An undecomino in the magnetic field B = 2

· ■ ■ ■ ■
■ ■ ■ ■ ·
■ ■ ■ · ·

These unit squares have the origin at the picture's lower left corner. Bound the lowest eigenvalue λ₁ of the continuum (−i∇ − A)², with curl A = B and hard walls.

Bounds, including that on |A|, are rounded outwards (lower ones down, upper ones up). Percentages come from the printed bounds.

The flux is 2×11/2π = 3.50 quanta. Take A = B(0.1x − 0.6y + 0.7, 0.4x − 0.1y − 0.7).

hull corner | A/B | squared
(0, 0) | (0.7, −0.7) | 0.98
(3, 0) | (1, 0.5) | 1.25
(5, 2) | (0, 1.1) | 1.21
(5, 3) | (−0.6, 1) | 1.36
(1, 3) | (−1, −0.6) | 1.36
(0, 2) | (−0.5, −0.9) | 1.06

So |A| ≤ 1.17B, and by the triangle inequality no √λₙ moves faster than 1.17 per unit of B. If the bound so carried for level n exceeds Ritz value n − 1, Lehmann–Goerisch restores tight lower bounds below n. Each step thus spends at least one level. At B = 0, where Lehmann–Goerisch starts the chain from Liu's bound on a higher level, 2.3098 ≤ λ₁ ≤ 2.3101. Each row carries one bound to the next field, checks it against the Ritz value below it, and encloses λ₁ there.

at the old B | new B | carried bound | Ritz | λ₁
λ₂₃ ≥ 34.80 | 0.22 | (√34.80 − 0.2574)² ≥ 31.82 | λ₂₂ ≤ 31.27 | 2.316 to 2.317
λ₂₂ ≥ 31.03 | 0.24 | (√31.03 − 0.0234)² ≥ 30.76 | λ₂₁ ≤ 30.27 | 2.317 to 2.318
λ₂₀ ≥ 29.31 | 0.26 | (√29.31 − 0.0234)² ≥ 29.05 | λ₁₉ ≤ 28.59 | 2.319 to 2.320
λ₁₈ ≥ 27.98 | 0.4 | (√27.98 − 0.1638)² ≥ 26.27 | λ₁₇ ≤ 25.85 | 2.331 to 2.332
λ₁₇ ≥ 25.67 | 0.46 | (√25.67 − 0.0702)² ≥ 24.96 | λ₁₆ ≤ 24.78 | 2.338 to 2.339
λ₁₆ ≥ 24.60 | 0.56 | (√24.60 − 0.117)² ≥ 23.45 | λ₁₅ ≤ 23.26 | 2.352 to 2.353
λ₁₅ ≥ 23.07 | 0.68 | (√23.07 − 0.1404)² ≥ 21.74 | λ₁₄ ≤ 21.49 | 2.372 to 2.373
λ₁₄ ≥ 21.42 | 0.8 | (√21.42 − 0.1404)² ≥ 20.14 | λ₁₃ ≤ 19.97 | 2.396 to 2.397
λ₁₃ ≥ 19.88 | 0.86 | (√19.88 − 0.0702)² ≥ 19.25 | λ₁₂ ≤ 19.07 | 2.409 to 2.411
λ₁₂ ≥ 18.96 | 0.92 | (√18.96 − 0.0702)² ≥ 18.35 | λ₁₁ ≤ 18.25 | 2.424 to 2.425
λ₁₁ ≥ 18.17 | 1.14 | (√18.17 − 0.2574)² ≥ 16.04 | λ₁₀ ≤ 15.93 | 2.484 to 2.486
λ₁₀ ≥ 15.82 | 1.28 | (√15.82 − 0.1638)² ≥ 14.54 | λ₉ ≤ 14.47 | 2.530 to 2.531
λ₉ ≥ 14.41 | 1.36 | (√14.41 − 0.0936)² ≥ 13.70 | λ₈ ≤ 13.52 | 2.557 to 2.559
λ₈ ≥ 13.49 | 1.5 | (√13.49 − 0.1638)² ≥ 12.31 | λ₇ ≤ 12.13 | 2.610 to 2.611
λ₇ ≥ 12.09 | 1.62 | (√12.09 − 0.1404)² ≥ 11.13 | λ₆ ≤ 10.98 | 2.659 to 2.660
λ₆ ≥ 10.93 | 1.78 | (√10.93 − 0.1872)² ≥ 9.727 | λ₅ ≤ 9.503 | 2.729 to 2.731
λ₅ ≥ 9.460 | 2 | (√9.460 − 0.2574)² ≥ 7.942 | λ₄ ≤ 7.851 | 2.83640 to 2.83669

After 17 steps with 1381 quintic functions (6.1 s), 2.83640 ≤ λ₁ ≤ 2.83669, a width of 0.055% of the magnetic shift, which is about 2.83669 − 2.3098 = 0.52689. Also 4.196 ≤ λ₂ ≤ 4.198 and 6.043 ≤ λ₃ ≤ 6.046. The Landau bound λ₁ ≥ B reaches 71% of λ₁, and the diamagnetic bound, which is the field-free 2.3098, reaches 81%. Uncertified, the field-free state has the position covariance C ≈ [0.399, 0.129; 0.129, 0.293], so its shift B² det C/tr C ≈ 0.580 in the best linear gauge is 1.10 times the true one.